Building the Kantorovich potential of three electrons on 6 sites of a simple cubic lattice

A finite lattice model has three electrons, at most one per site. The sites are A (0,1,0), B (0,0,1), C (1,0,1), D (0,1,1), E (1,1,1), F (2,1,1). The Coulomb pair energy 100/r is rounded to w = 100, 71, 58, 50, 45 at squared distances r² = 1, 2, 3, 4, 5. The mean occupations are ρ = A 0.25, B 0.2, C 0.55, D 0.3, E 0.75, F 0.95. A plan is a mixture of configurations (lists of occupied sites) with these means, and V is the least mean repulsion of any plan. No quantum state with these occupations has less.

The pair energies are
   B   C   D   E   F
A 71  58 100  71  45
B    100 100  71  45
C         71 100  71
D            100  50
E                100

Given any potential u on the sites, call a configuration's repulsion minus its sum of u its net energy. If c is the lowest of the 20 net energies, averaging gives V ≥ c + Σ u_i ρ_i. Start from u = 0. The lowest configuration is ABF, so V ≥ c = 71 + 45 + 45 = 161.

If every lowest configuration has at most k electrons in a set S, but ρ(S) > k, raising u on S by δ gains δ(ρ(S) − k), until a fuller configuration ties. Each step scans many sets for an S with a large gain. It lists the configurations that are lowest, then one that ties with them soonest and its present net energy.
1. S = E has ρ = 0.75 but gets none from ABF. ABE has 1 there, at 213, so δ = 52. Now u = (0, 0, 0, 0, 52, 0), c = 161, V ≥ 200.
2. S = CD has ρ = 0.85 but gets none from ABE, ABF. ACF has 1 there, at 174, so δ = 13. Now u = (0, 0, 13, 13, 52, 0), c = 161, V ≥ 211.05.
3. S = CEF has ρ = 2.25 but gets at most 2 from ABE, ABF, ACF. CEF has 3 there, at 271 − 13 − 52 = 206, so δ = 45. Now u = (0, 0, 58, 13, 97, 45), c = 71, V ≥ 222.3.
4. S = D has ρ = 0.3 but gets none from ACF, CEF. CDF has 1 there, at 192 − 58 − 13 − 45 = 76, so δ = 5. Now u = (0, 0, 58, 18, 97, 45), c = 71, V ≥ 223.8.
5. S = ABDE has ρ = 1.5 but gets 1 from ACF, CDF, CEF. ACE has 2 there, at 229 − 58 − 97 = 74, so δ = 3. Now u = (3, 3, 58, 21, 100, 45), c = 68, V ≥ 225.3.
6. S = DE has ρ = 1.05 but gets at most 1 from ACE, ACF, AEF, BEF, CDF, CEF. DEF has 2 there, at 250 − 21 − 100 − 45 = 84, so δ = 16. Now u = (3, 3, 58, 37, 116, 45), c = 52, V ≥ 226.1.

The lowest configurations can now be mixed into ρ, and such a plan attains the bound:
probability | configuration | repulsion | sum of u
0.25 | CDF | 71 + 71 + 50 = 192 | 140
0.25 | CEF | 100 + 71 + 100 = 271 | 219
0.2 | AEF | 71 + 45 + 100 = 216 | 164
0.2 | BEF | 71 + 45 + 100 = 216 | 164
0.05 | ACE | 58 + 71 + 100 = 229 | 177
0.05 | DEF | 100 + 50 + 100 = 250 | 198
Hence V = 0.25·192 + 0.25·271 + 0.2·216 + 0.2·216 + 0.05·229 + 0.05·250 = 226.1, which is 51.19 below the mean field, Σ_{i<j} w_ij ρ_i ρ_j ≈ 277.29. Relative to that 51.19, the gap was 127% initially, 51% after step 1, 7.4% after step 3 and 1.6% after step 5.

Since c doesn't depend on ρ, the same u is a tangent bound for every other density:
charge moved | tangent bound | exact | an optimal plan
0.05 from A to B | 226.1 + 0.05·0 = 226.1 | 226.1 | 0.25 BEF + 0.25 CDF + 0.25 CEF + 0.15 AEF + 0.05 ACE + 0.05 DEF
0.15 from B to D | 226.1 + 0.15·34 = 231.2 | 231.2 | 0.25 CDF + 0.25 CEF + 0.2 AEF + 0.2 DEF + 0.05 ACE + 0.05 BEF
0.2 from E to C | 226.1 − 0.2·58 = 214.5 | 216.9 | 0.3 CDF + 0.25 CEF + 0.2 BEF + 0.15 ACF + 0.05 ACE + 0.05 AEF
0.6 from F to A | 226.1 − 0.6·42 = 200.9 | 217.4 | 0.45 ACE + 0.2 ABE + 0.15 ADF + 0.1 CDF + 0.05 AEF + 0.05 DEF